NO¹⁴⁺ at a bond length of 0.3: finding a lower bound with a short, complete proof

An electron moves around two fixed nuclei on the z axis: A, of charge 8, at z = −0.15, and B, of charge 7, at z = 0.15. Its distances are a from A and b from B. E is the ground-state energy. In atomic units, without the constant Coulomb energy between A and B,
  H = −∇²/2 + V, with V = −8/a − 7/b.
A large variational calculation gives a computed E, which guides the searches but is not used in the proofs. The task is to prove a lower bound without a basis set, and to find an upper bound.

Use the prolate spheroidal coordinates λ = 10(a + b)/3 and μ = 10(a − b)/3, and let p = λ² − μ², so that λ ≥ 1, −1 ≤ μ ≤ 1 and V = 20μ/(3p) − 100λ/p. The lowest state is unique and has no nodes, so it is a function of λ and μ. With Δ = ∇²,
  |∇λ|² = 400(λ² − 1)/(9p), |∇μ|² = 400(1 − μ²)/(9p), ∇λ·∇μ = 0, Δλ = 800λ/(9p), Δμ = −800μ/(9p).

The local energy of φ = exp(−S) is
  W = Hφ/φ = V + ΔS/2 − |∇S|²/2.
For any state ψ of this form, integration by parts gives ⟨ψ|H − W|ψ⟩ = ∫|∇ψ − ψ∇φ/φ|²/2 ≥ 0, so E ≥ inf W (Barta's inequality). Here S must be finite inside the region. It may have cusps, but no kink across a surface, which would add a delta function to W. To be checked by hand, the proof must be short, so allow at most 20 terms in the numerator of W minus a constant, as one fraction in λ and μ. Limits are for ε → 0⁺. Proved bounds are rounded outwards, the window comes from the printed bounds, and its percentage is rounded up.

A beam search adds simple terms to S one at a time, within that limit, with constants sized from the variational calculation. At each step it keeps up to three forms of S, judged by their gap to the computed E and the length of the numerator, and in all it tries about 150. The steps below retrace the winning form, and show in hindsight that all but the last fall short of the final bound. Each new term is compared with others that are picked afterwards, from those that do clearly worse, or from the best few of those that are too long for the search.

Start with S = αλ + βμ, for which
  W = −200α²(λ² − 1)/(9p) − 200β²(1 − μ²)/(9p) + 100(4α − 9)λ/(9p) + 20(3 − 20β)μ/(9p).
A search over simple configurations finds a few that bound inf W from above.
  At λ = 1 + ε, μ = −1 (at A), εW tends to C₁ = 200α/9 + 200β/9 − 160/3, which must not be negative.
  At λ = 1.5, μ = 1 (on the axis, 0.075 from B), W is W₁ = −200α²/9 + 160α/3 − 320β/9 − 344/3.
So inf W ≤ W₁ + 8C₁/5 = −200α²/9 + 800α/9 − 200 = −1000/9 − 200(α − 2)²/9. Whatever the coefficients, that is at most −111.

Some candidates for a term γf, with all the coefficients optimized (computed):
  f | terms in the numerator | best γ | inf W
  μ²/(1 + μ²) | 21 | −1.1 | −74
  μ²/(3 + λ) | 24 | −2.0 | −63
  ln(3 − μ) | 11 | 8.2 | −64
  μ² | 7 | −0.44 | −62
The winning form has f = μ², for which Δf = 800(1 − 3μ²)/(9p), so that S = αλ + βμ + γμ² and
  W = 400γ(1 − μ²)/(9p) − 200α²(λ² − 1)/(9p) + 100(4α − 9)λ/(9p) + 20(3 − 20β)μ/(9p) − 800γμ²/(9p) − 200(1 − μ²)(β + 2γμ)²/(9p).
A search over simple configurations finds a few that bound inf W from above.
  At λ = 1 + ε, μ = 1 (at B), εW tends to C₁ = 200α/9 − 200β/9 − 400γ/9 − 140/3, which must not be negative.
  At λ = 1.5, μ = −2/3 (0.13 from A), W is W₁ = −200α²/13 − 800β²/117 + 6400βγ/351 − 12800γ²/1053 + 480α/13 + 640β/39 − 320γ/39 − 1112/13.
So inf W ≤ W₁ + 12C₁/65 = −200α²/13 − 800β²/117 + 6400βγ/351 − 12800γ²/1053 + 1600α/39 + 160β/13 − 640γ/39 − 1224/13 = −7168/117 − 200(3α − 4)²/117 − 8(30β − 40γ − 27)²/1053. Whatever the coefficients, that is at most −61.2.

Some candidates for a term δf, with all the coefficients optimized (computed):
  f | terms in the numerator | best δ | inf W
  λ² | 9 | no gain (meaning under about 1% of what is left to gain)
  λμ | 11 | no gain
  ln(1 + λ + μ) | 21 | −0.14 | −61.51
  μ⁶ | 13 | 0.022 | −61.85
  μ³ | 9 | −0.045 | −61.26
  ln(2 − μ) | 13 | 0.58 | −61.70
Another candidate within the limit, ln(1 + λ), does better at this step. But the winning form has f = μ³, for which Δf = 800(μ − 2μ³)/(3p), so that S = αλ + βμ + γμ² + δμ³ and
  W = 400γ(1 − μ²)/(9p) − 200α²(λ² − 1)/(9p) + 100(4α − 9)λ/(9p) + 20(3 − 20β)μ/(9p) + 400δμ(1 − μ²)/(3p) − 800γμ²/(9p) − 400δμ³/(3p) − 200(1 − μ²)(β + 2γμ + 3δμ²)²/(9p).
A search over simple configurations finds a few that bound inf W from above.
  At λ = 1.5, μ = −2/3 (0.13 from A), W is W₁ = −200α²/13 − 800β²/117 + 6400βγ/351 − 6400βδ/351 − 12800γ²/1053 + 25600γδ/1053 − 12800δ²/1053 + 480α/13 + 640β/39 − 320γ/39 − 640δ/117 − 1112/13.
  At λ = 1.25, μ = 2/3 (0.088 from B), W is W₂ = −1800α²/161 − 16000β²/1449 − 128000βγ/4347 − 128000βδ/4347 − 256000γ²/13041 − 512000γδ/13041 − 256000δ²/13041 + 8000α/161 − 12800β/483 − 6400γ/483 + 12800δ/1449 − 2480/23.
So inf W ≤ 260W₁/421 + 161W₂/421 = −5800α²/421 − 32000β²/3789 − 256000βδ/11367 − 512000γ²/34101 − 512000δ²/34101 + 17600α/421 − 12800γ/1263 − 39600/421, which is concave. Whatever the coefficients, that is at most −60.6.

Some candidates for a term ηf, with all the coefficients optimized (computed):
  f | terms in the numerator | best η | inf W
  μ⁴ | 11 | 0.035 | −60.43
  ln(5 + λ²) | 25 | 0.44 | −60.48
  μ⁶ | 14 | 0.017 | −60.73
  μ⁵ | 12 | −0.017 | −61.19
  1/λ | 12 | 0.072 | −60.58
  μ/λ | 18 | no gain
Another candidate within the limit, ln(1 + λ), does better at this step. But the winning form has f = μ⁴, for which Δf = 1600(3μ² − 5μ⁴)/(9p), so that S = αλ + βμ + γμ² + δμ³ + ημ⁴ and
  W = 400γ(1 − μ²)/(9p) − 200α²(λ² − 1)/(9p) + 100(4α − 9)λ/(9p) + 20(3 − 20β)μ/(9p) + 400δμ(1 − μ²)/(3p) + 800ημ²(1 − μ²)/(3p) − 800γμ²/(9p) − 400δμ³/(3p) − 1600ημ⁴/(9p) − 200(1 − μ²)(β + 2γμ + 3δμ² + 4ημ³)²/(9p).
A search over simple configurations finds a few that bound inf W from above.
  At λ = 1.5, μ = −0.5 (0.15 from A), W is W₁ = −125α²/9 − 25β²/3 + 50βγ/3 − 25βδ/2 + 25βη/3 − 25γ²/3 + 25γδ/2 − 25γη/3 − 75δ²/16 + 25δη/4 − 25η²/12 + 100α/3 + 100β/9 + 50γ/9 − 50δ/3 + 175η/9 − 230/3.
  At λ = 1.25, μ = 0.75 (0.075 from B), W is W₂ = −25α²/2 − 175β²/18 − 175βγ/6 − 525βδ/16 − 525βη/16 − 175γ²/8 − 1575γδ/32 − 1575γη/32 − 14175δ²/512 − 14175δη/256 − 14175η²/512 + 500α/9 − 100β/3 − 275γ/9 − 25δ/2 + 75η/8 − 120.
  At λ = 1.5, μ = −1 (on the axis, 0.075 from A), W is W₃ = −200α²/9 + 160α/3 + 320β/9 − 640γ/9 + 320δ/3 − 1280η/9 − 376/3.
  At λ = 1, μ = −1/3 (between A and B, 0.10 from A), W is W₄ = −200β²/9 + 800βγ/27 − 400βδ/27 + 1600βη/243 − 800γ²/81 + 800γδ/81 − 3200γη/729 − 200δ²/81 + 1600δη/729 − 3200η²/6561 + 50α + 50β/3 + 100γ/3 − 350δ/9 + 2200η/81 − 115.
So inf W ≤ 57973W₁/98750 + 9526W₂/49375 + 4W₃/25 + 3W₄/50 = −167333α²/11850 − 288001β²/35550 + 105496βγ/17775 − 2070121βδ/142200 − 16901βη/16200 − 2070121γ²/213300 − 16901γδ/10800 − 112505671γη/7678800 − 112505671δ²/13651200 − 422762279δη/61430400 − 7291010671η²/1105747200 + 743363α/17775 + 120529β/17775 − 213503γ/17775 + 5011δ/1975 − 1685491η/213300 − 5635487/59250, which is concave. Whatever the coefficients, that is at most −60.04.

Some candidates for a term ζf, with all the coefficients optimized (computed):
  f | terms in the numerator | best ζ | inf W
  ln(λ) | 13 | −0.13 | −59.58
  ln(λ² + μ²) | 37 | −0.045 | −60.13
  ln(1 + λ) | 20 | −0.39 | −59.47
The winning form has f = ln(1 + λ), for which Δf = 400/(9(λ² − μ²)), so that S = αλ + βμ + γμ² + δμ³ + ημ⁴ + ζ ln(1 + λ).
The optimum has α ≈ 1.64, β ≈ 0.242, γ ≈ −0.477, δ ≈ −0.0332, η ≈ 0.0337 and ζ ≈ −0.393. To leave room to round the coefficients, aim for E ≥ −59.5.

Round the coefficients to fractions one at a time, optimizing the rest again. Repeat with larger denominators, and keep the shortest proof found. With S = 1.636λ + 0.238μ − 0.474μ² − 0.032μ³ + 0.032μ⁴ − 0.392 ln(1 + λ),
  p(V + 59.5) = 119λ²/2 − 100λ + 20μ/3 − 119μ²/2
  pΔS/2 = 3272λ/45 − 784λ/(45(1 + λ)) + 392(λ² − 1)/(45(1 + λ)²) − 316/15 − 668μ/45 + 1076μ²/15 + 128μ³/15 − 128μ⁴/9
  p|∇S|²/2 = 200(409/250 − 49/(125(1 + λ)))²(λ² − 1)/9 + 200(1 − μ²)(119/500 − 237μ/250 − 12μ²/125 + 16μ³/125)²/9
The variables separate, as p(W + 59.5) = F + G with
  F = −1228λ/45 + 119λ²/2 − 784λ/(45(1 + λ)) + 392(λ² − 1)/(45(1 + λ)²) − 200(409/250 − 49/(125(1 + λ)))²(λ² − 1)/9
  G = −316/15 − 368μ/45 + 367μ²/30 + 128μ³/15 − 128μ⁴/9 − 200(1 − μ²)(119/500 − 237μ/250 − 12μ²/125 + 16μ³/125)²/9
Numerically, F is lowest near λ = 1.32, at 23.434, and G near μ = −1.00, at −23.411. As p > 0, it is enough to prove F ≥ 23.42 and G ≥ −23.42.
Clearing the denominators of F,
  N = 11250(1 + λ)(F − 23.42) = 25409 − 37767λ + 13907λ² + 251λ³
Put λ = 1 + w, with w ≥ 0. Then
  N = 1800 − 9200w + 14660w² + 251w³
Rounding each coefficient down gives N ≥ 50Q, where
  Q = 36 − 184w + 280w² + 5w³
    Its terms come closest to cancelling near w = 0.36, so try simple squares, including some that are small there, and choose among them by linear programming:
    = 9(4 − 11w)²/4 + 14w + 31w²/4 + 5w³
Clearing the denominators of G,
  M = 5625(23.42 + G) = 6157 + 10406μ − 30733μ² − 38774μ³ + 55810μ⁴ + 33440μ⁵ − 31232μ⁶ − 3072μ⁷ + 2048μ⁸
Put μ = 1 − 2v, with 0 ≤ v ≤ 1. Then
  M = 4050 − 61092v + 186228v² + 788848v³ − 3354080v⁴ + 3320832v⁵ + 294912v⁶ − 1703936v⁷ + 524288v⁸
    = 4(1 − v)(187 + 1095v)(3 − 28v + 32v²)²/3 + v²(1 − 2v²)²(1 − v)²(2087 + 44486v) + 602(1 − v²)(3 − 25v + 28v²)²/3 + 1370v⁷(1 − v)²/3 + 2v³(1 − v)⁵(28893 + 267601v)/3 + v² + 22v³ + 77v⁴/3 + 4v⁵/3
In the final forms, every term is a product of squares and of factors that are nonnegative in the allowed ranges, so W ≥ −59.5 everywhere, and E ≥ −59.5.

For an upper bound, try ψ = P exp(−S), with S = αλ and P a polynomial. With the parameters optimized (computed), a constant polynomial gives −57.178. Add up to three more terms, one at a time, for as long as each closes at least 5% of the gap to the computed E and leaves the working short.
For the first of them, 10 candidates are tried. The best, and a few of those that do clearly worse, would give:
  λμ²: −58.592
  λ³: −57.185
  μ²: −58.732
  λ²μ²: −58.118
  λ: −57.188
Keep μ².
The other nine are tried for the next term, and are listed in the same way:
  μ: −59.124
  λμ: −59.009
  λ: −58.732
  λ²μ²: −58.733
Keep μ.
The other eight are tried for the next term, and are listed in the same way:
  μ³: −59.141
  μ⁴: −59.131
  λμ: −59.124
Keep μ³.

Take S = 37λ/25 and P = 12 + 7μ² − 3μ − μ³. By the variational principle E ≤ ⟨WP² + |∇P|²/2⟩/⟨P²⟩, where ⟨X⟩ is the mean of X with weight exp(−2S). Here
  W = V + ΔS/2 − |∇S|²/2 = 4(2738 − 1925λ + 375μ − 2738λ²)/(225p)
  P² = 144 − 72μ + 177μ² − 66μ³ + 55μ⁴ − 14μ⁵ + μ⁶
  |∇P|²/2 = 200(9 − 84μ + 205μ² − 205μ⁴ + 84μ⁵ − 9μ⁶)/(9p)
The volume element is proportional to λ² − μ², with μ from −1 to 1 and λ from 1 to ∞. Every integrand is then a polynomial times exp(−kλ), and the integrals Aₙ of λⁿ exp(−kλ) obey Aₙ = A₀ + nAₙ₋₁/k.
With the exact means, ⟨P²⟩ ≈ 201.417 and ⟨WP² + |∇P|²/2⟩ ≈ −11912.0, which proves E ≤ −59.140.

Together, −59.5 ≤ E ≤ −59.140, a window of 0.36. The continuum starts at 0, so the state is bound, and the window is at most 0.61% of its binding energy.